Barta bounds for the 1sσ level of NaF¹⁹⁺ at R = 0.25

An electron in ℝ³ has H = −½Δ − 11/r_A − 9/r_B in atomic units, with A and B fixed 0.25 apart. With ξ = (r_A+r_B)/0.25 and η = (r_B−r_A)/0.25, 1sσ is f(ξ)g(η), where f has no node and g has no node. We enclose its energy E without any integral.

Bounds are rounded outwards (lower ones down, upper ones up). Gaps come from the printed bounds.

The atomic ψ = exp(−11r_A) has Hψ/ψ = −121/2 − 9/r_B, which has no floor. With both cusps, exp(−11r_A − 9r_B) has Hψ/ψ = −101 − 99cos θ, where AB subtends θ at the electron, so −200 ≤ E ≤ −2.

For E = −32p², 2r_Ar_B(H−E) acts on fg as the sum of
X = −(ξ²−1)∂² − 2ξ∂ + p²(ξ²−1) − 5ξ and Y = −(1−η²)∂² + 2η∂ + p²(1−η²) − 0.5η.
X's lowest eigenvalue α and Y's lowest β grow with p and cancel at 1sσ, so α + β ≥ 0 at some p proves E ≥ −32p². By Barta's inequality they lie within the ranges of Xf/f and Yg/g for positive trial functions.

From below, take p = 1.8, t = (ξ−1)/(ξ+1) in [0,1), and f = (ξ+1)^(0.39) e^(−1.8ξ)h(t). Then Xf/f has the term (3.6×1.39 − 5)ξ ≥ 0.004, and the rest is −1.794 − 0.152t − [t(1−t)²h″ + (1 − 8.42t + 0.22t²)h′]/h. Put h = exp(∫v dt) with v = 0.02. That makes the rest
−1.814 + 0.016t − 0.004t² − 0.0004t³,
which runs from −1.814 at t = 0 to −1.802 at 1. Adding the ξ term's 0.004, α ≥ −1.81.
Put g = exp(∫v dη) with v = 0.38 + 1.07η − 0.26η². Then Yg/g = 3.24 − 0.5η − 3.24η² − (1−η²)(1.214 + 0.293η + 0.947η² − 0.556η³ + 0.068η⁴) + 2η(0.38 + 1.07η − 0.26η²)
= 2.026 − 0.033η − 0.833η² + 0.330η³ + 0.880η⁴ − 0.556η⁵ + 0.068η⁶,
whose turning and end values are 2.400 at η = −1, 1.831 at −0.64, 2.026 at −0.02, 1.829 at 0.77 and 1.880 at 1. So β ≥ 1.82, α + β ≥ 0.01, and E ≥ −32(1.8)² ≥ −103.7. Here and below, coefficients are shown rounded, but each step and value uses the exact ones.

From above, take p = 1.765, and f = (ξ+1)^(0.41) e^(−1.765ξ)h(t). Then Xf/f has the term (3.53×1.41 − 5)ξ ≤ −0.0227, and the rest is −1.8573 − 0.1681t − [t(1−t)²h″ + (1 − 8.24t + 0.18t²)h′]/h. Put h = exp(∫v dt) with v = 0.02. That makes the rest
−1.8773 − 0.0037t − 0.0028t² − 0.0004t³,
which runs from −1.8773 at t = 0 to −1.8842 at 1. Adding the ξ term's −0.0227, α ≤ −1.900.
Put g = exp(∫v dη) with v = 0.55 + 0.94η − 0.3η². Then Yg/g = 3.1152 − 0.5η − 3.1152η² − (1−η²)(1.2425 + 0.434η + 0.5536η² − 0.564η³ + 0.09η⁴) + 2η(0.55 + 0.94η − 0.3η²)
= 1.8727 + 0.166η − 0.5463η² + 0.398η³ + 0.4636η⁴ − 0.564η⁵ + 0.09η⁶,
whose turning and end values are 1.8800 at η = −1, 1.5677 at −0.72, 1.8879 at 0.21, 1.8815 at 0.54, 1.8893 at 0.86 and 1.8800 at 1. So β ≤ 1.890, α + β ≤ −0.01, and E ≤ −32(1.765)² ≤ −99.6.

At p = 1.8, α's floor −1.81 becomes −1.95 without the coefficient 0.02. At p = 1.8, β's floor 1.82 becomes 1.12 without the coefficient 0.38, −0.26 without the coefficient 1.07 and 1.64 without the coefficient −0.26. Without (ξ+1)^(0.39), Xf/f would fall like −1.4ξ and give no bound.

Tuning p and the polynomials in the two exponents, of the listed degrees in t and η, gives these bounds on E. It starts from a fit to the finite-difference results below. The slack is how far the floors lie under α and β at the true p.
degrees | lower | upper | gap/(−E) | slack under α, β | time
0, 0 | −236 | −78 | 156% | 0.1, 2 | 2 ms
0, 1 | −201 | −92 | 108% | 0.1, 2 | 30 ms
1, 2 | −107 | −96 | 11% | 0.0003, 0.2 | 80 ms
1, 3 | −103.2 | −100.1 | 3.1% | 0.0003, 0.07 | 70 ms
2, 4 | −102.1 | −100.5 | 1.6% | 6×10⁻⁶, 0.03 | 80 ms
3, 6 | −101.39 | −101.20 | 0.19% | <10⁻⁶, 0.004 | 90 ms
4, 8 | −101.307 | −101.288 | 0.019% | <10⁻⁶, 0.0004 | 90 ms

Finite differences, uncertified, give E ≈ −101.298 and α = −β ≈ −1.867. At degree 3, the best Yg/g touches its floor at −0.65 (weight 0.43) and 0.75 (weight 0.57), the weights being the Lagrange multipliers of the search for the highest floor. As a distribution these have ⟨η⟩ = 0.15 and ⟨η²⟩ = 0.50, against the true 0.31 and 0.46.